A moment bootstrap for the Kondo lattice model on the honeycomb lattice at n = 1/2

Spin-½ electrons move on an infinite two-dimensional lattice with sites A and B in each cell. Each site i also has a localized spin ½, labelled i′. Each cell's bonds, with the far end's cell offset in brackets, are A–B, B–A(1,0), B–A(0,1). Each site has three bonds.

  H = −Σ_bonds t T_ij + Σ_sites J_K S_i·S_i′,

with T_ij = Σ_σ (c†_iσ c_jσ + h.c.), n_i = n_i↑ + n_i↓ and S_i the spin at i. Here t = 1 and J_K = 3. There are n = 1/2 electrons per site, or 1 per cell, and e is the ground-state energy per site. Which families of operators raise the lower bound on e most?

Bounds on e are rounded outwards (lower ones down, upper ones up). Gaps and percentages come from the rounded bounds.

For any operators O_a, the matrix ⟨O_a† O_b⟩ is positive semidefinite. The expectation values (moments) of a ground state averaged over the symmetries of H obey this. So the least energy of all symmetric moments that do, and that have the given density, is a lower bound, which a sum of squares certifies. Sites are named by position, so B10 is site B of cell (1,0). The equation of motion
  [c↑(A11), H] = −[c↑(B01) + c↑(B10) + c↑(B11)] + 1.5(S(A11′)·σ c(A11))↑
suggests which O to try, with σ the Pauli matrices.

Positive density matrices on single bonds, kept throughout, give e ≥ −2.3594. At that optimum the amplitudes g = ⟨c†_i↑ c_j↑⟩ around the unprimed orbital of a site have Σg² = 3 × 0.236² ≈ 0.167, within Pauli's limit ⟨n↑⟩(1 − ⟨n↑⟩) = 0.250 × 0.750 ≈ 0.188. Operators are taken from windows: those of radius 0 to 2, counted in bonds, around the sites A00 B00 A01 hold 3, 8 and 17 sites. Taking as O every c_i and c†_i in the largest window gives −2.2254. That optimum has Σg² = 3 × 0.191² ≈ 0.109. The orbital is empty, spin up, spin down or doubly occupied with probabilities 0.500, 0.250, 0.250 and 0, for which Cauchy–Schwarz allows 0.250(√0.500 + √0)² ≈ 0.125. Adding b_iσ = (2n_i,−σ − 1)c_iσ and S_i′ c_i gives −1.8132. With windows of radius 0, 1 and 2 this bound is −2.0927, −1.8272 and −1.8132.

Upper bounds come from trial states. Uncorrelated sites, filled at random so as to minimize just the on-site terms, have energy −1.125. A Fermi sea among frozen local spins (a net spin of 0.02 per site) gives e ≤ −1.2207. Separate strips holding 13/15 of the bonds, in matrix-product states of bond dimension 120, give e ≤ −1.6733. A gap is the distance from a lower bound to −1.6733, relative to the energy −1.125 + 1.6733 = 0.5483 gained over the uncorrelated sites.

Each round now tries every remaining family and keeps the best. One-site operators fill the window of radius 2, and the others that of radius 1, which has 7 bonds. Here a pair i, j is a bond; a triple i, j, k is any three connected sites; l is two bonds from i; ñ_i = n_i − 1. Adjoints and all spin components are included, and an index may be primed. A ground state also has ⟨[H, O]⟩ = 0, which is tried for number-conserving O of low degree whose equation needs no new moments. Trials above a size limit were skipped. Each entry is the rise of the rounded lower bound, in percent of the distance 0.1399 from −1.8132 to the upper bound, and 0 stands for anything under 0.05.
family | new moments at first | round 1 | round 2 | round 3 | round 4 | round 5 | round 6
{n_i, n_i², S_i S_i′, S_i, c†_i c_j} | 201 | 0 | 0.1 | 0.1 | 0.1 | 0.1 | 0.1
{c_i c_i, c_i c_j} | 32 | 0 | 0 | 0.3 | 0 | 0.1 | 0.1
ñ_i c_j | 79 | 1.1 | 1.6 | 1.9 | kept | kept | kept
S_i c_j | 278 | 16.1 | kept | kept | kept | kept | kept
c†_i c_j c_j | 79 | 1.4 | 2.3 | kept | kept | kept | kept
S_i S_j | 172 | 0 | 0 | 0 | 0 | 0.1 | 0.1
c†_i c_j c_k | 579 | 0.4 | 0.8 | 1.4 | not tried | not tried | not tried
ñ_i c_l | 138 | 0.2 | 0 | 0.1 | 0.2 | 0.6 | kept
S_i S_l | 365 | 0 | 0 | 0 | 0 | 0 | 0
⟨[H, O]⟩ = 0 | 0 | 0 | 0.2 | 0.1 | 1.1 | kept | kept
Once ñ_i c_j is in, the gain from ⟨[H, O]⟩ = 0 grows from 0.1% to 1.1%.

In the ladder each row adds to those above it. The last columns are some uncertified means at one optimum. Sums and limits use their unrounded values.
added | moments | largest matrix | seconds for this solve alone | lower bound | gap | S_i·S_i′ | T_ij | Σg² | its Cauchy–Schwarz limit
bonds only | 36 | 10 | <0.1 | −2.3594 | 125% | −0.314 | 0.945 | 0.167 | 0.125
c_i | 46 | 17 | <0.1 | −2.2254 | 101% | −0.360 | 0.763 | 0.109 | 0.125
{b_i, S_i′ c_i} | 112 | 51 | 0.1 | −1.8132 | 26% | −0.332 | 0.546 | 0.056 | 0.141
S_i c_j | 390 | 79 | 0.7 | −1.7907 | 21% | −0.332 | 0.530 | 0.053 | 0.145
c†_i c_j c_j | 514 | 93 | 1 | −1.7875 | 21% | −0.329 | 0.533 | 0.053 | 0.148
ñ_i c_j | 662 | 107 | 1 | −1.7848 | 20% | −0.328 | 0.533 | 0.053 | 0.150
⟨[H, O]⟩ = 0 | 662 | 107 | 2 | −1.7833 | 20% | −0.330 | 0.529 | 0.052 | 0.150
ñ_i c_l | 946 | 127 | 3 | −1.7825 | 20% | −0.331 | 0.527 | 0.052 | 0.151
{n_i, n_i², S_i S_i′, S_i, c†_i c_j} | 1128 | 127 | 4 | −1.7823 | 20% | −0.331 | 0.527 | 0.052 | 0.151

From the bound −1.7823 after round 6, leaving out {b_i, S_i′ c_i} costs 0.1219; c_i costs 0.0906; S_i c_j costs 0.0197; c†_i c_j c_j costs 0.0049; ñ_i c_j costs 0.0030; ⟨[H, O]⟩ = 0 costs 0.0021; ñ_i c_l costs 0.0008; {n_i, n_i², S_i S_i′, S_i, c†_i c_j} costs 0.0002.

The gap 0.1090 of the best bound splits among the terms of H by the difference of their uncertified means:
term | coefficient per site | mean in the bound | in the best trial state | part of the gap
S_i·S_i′ | 3 | −0.3308 | −0.3342 | −0.010
T_ij | −1.5 | 0.5266 | 0.4472 | 0.119

Result: −1.7823 ≤ e ≤ −1.6733, a gap of 20%. The best mean-field energy found, −1.2207, is too high by 0.4526 to 0.5616.